A particle in a convex hexagon

The vertices are A(0, 0), B(3, 1), C(5, 2), D(7, 4), E(3, 6) and F(2, 6). Bound the lowest eigenvalue λ of the continuum −∇² with hard walls.

Bounds are rounded outwards (lower ones down, upper ones up), and mean energies are rounded up. Gaps and errors come from the printed bounds.

Each side has a linear function d that vanishes on it, and a point's distance from it is d/|∇d|.

side | function | length | value at (7/2, 7/2) | length/distance
AB | d₁ = 3y − x | √10 | 7 | 10/7
BC | d₂ = 2y + 1 − x | √5 | 9/2 | 10/9
CD | d₃ = y + 3 − x | 2√2 | 3 | 4/3
DE | d₄ = 15 − x − 2y | 2√5 | 9/2 | 20/9
EF | d₅ = 6 − y | 1 | 5/2 | 2/5
FA | d₆ = 3x − y | 2√10 | 7 | 20/7

The area is S = 21.5, the perimeter P = 20.023, and the last column adds up to Q = 9.3524. As 7d₂ + 5d₄ + 4d₆ = 82, the inradius is R ≤ 82/(7√5 + 5√5 + 4√10) ≤ 2.077. With j = 2.4048255… the first zero of J₀, the classical inequalities for convex regions give:

name | inequality | bound
Hersch | λ ≥ (π/2R)² | 0.5719
Makai | λ ≥ (πP/4S)² | 0.5350
Faber–Krahn | λ ≥ πj²/S | 0.8450
Pólya–Szegő | λ ≤ j²Q/2S | 1.258
Pólya | λ ≤ (πP/2S)² | 2.141

Next, |∇ψ|² = (∂yψ)² + (∂xψ)². The longest chords in these directions are (16/3)×(0, 1) (between F and (2, 2/3)) and (17/3)×(1, 0) (between D and (4/3, 4)). On a chord t×v, the squared derivative along v costs at least π²/t², so λ ≥ π²(9/256 + 9/289) ≥ 0.6543.

Barta's bound is the infimum of −∇²φ/φ for a positive φ. With φ = d₁^0.5 d₂^0.5 d₃^0.3 d₄ d₆ that ratio is

2.5/d₁² + 1.25/d₂² + 0.42/d₃² − 3.5/(d₁d₂) − 1.2/(d₁d₃) + 5/(d₁d₄) + 6/(d₁d₆) − 0.9/(d₂d₃) + 3/(d₂d₄) + 5/(d₂d₆) + 0.6/(d₃d₄) + 2.4/(d₃d₆) + 2/(d₄d₆).

Exact Bernstein coefficients on 25 triangles show it to be at least 0.731. At (3.4, 3.5), where d = (7.1, 4.6, 3.1, 4.6, 2.5, 6.7), it is 0.7333. This bound is below Faber–Krahn's.

Crouzeix–Raviart elements prove λ₂ ≥ 2.15, so Temple's bound is mean − variance/(2.15 − mean). The trial states are d₁d₂d₃d₄d₅d₆ times a polynomial. The mean energy and variance below belong to the polynomial that is best for Temple, and Rayleigh's upper bound has its own.

degree | terms | mean | variance | Temple | Rayleigh | gap/Rayleigh | time
0 | 1 | 1.414 | 2.13 | no bound | 1.414 | – | 7 ms
1 | 3 | 1.193 | 0.714 | 0.446 | 1.166 | 62% | 9 ms
2 | 6 | 1.187 | 0.7005 | 0.459 | 1.112 | 59% | 10 ms
4 | 15 | 1.164 | 0.587 | 0.568 | 1.056 | 46% | 20 ms
6 | 28 | 1.162 | 0.534 | 0.621 | 1.038 | 40% | 30 ms
8 | 45 | 1.159 | 0.491 | 0.663 | 1.0292 | 36% | 50 ms

Lehmann–Goerisch with 801 quintic finite-element functions gives 1.021821 ≤ λ ≤ 1.021823. Measured from the latter, Temple's error at degree 8 is about 49 times Rayleigh's. At B, with 171.9°, ψ grows as r^1.05, but these polynomials as r².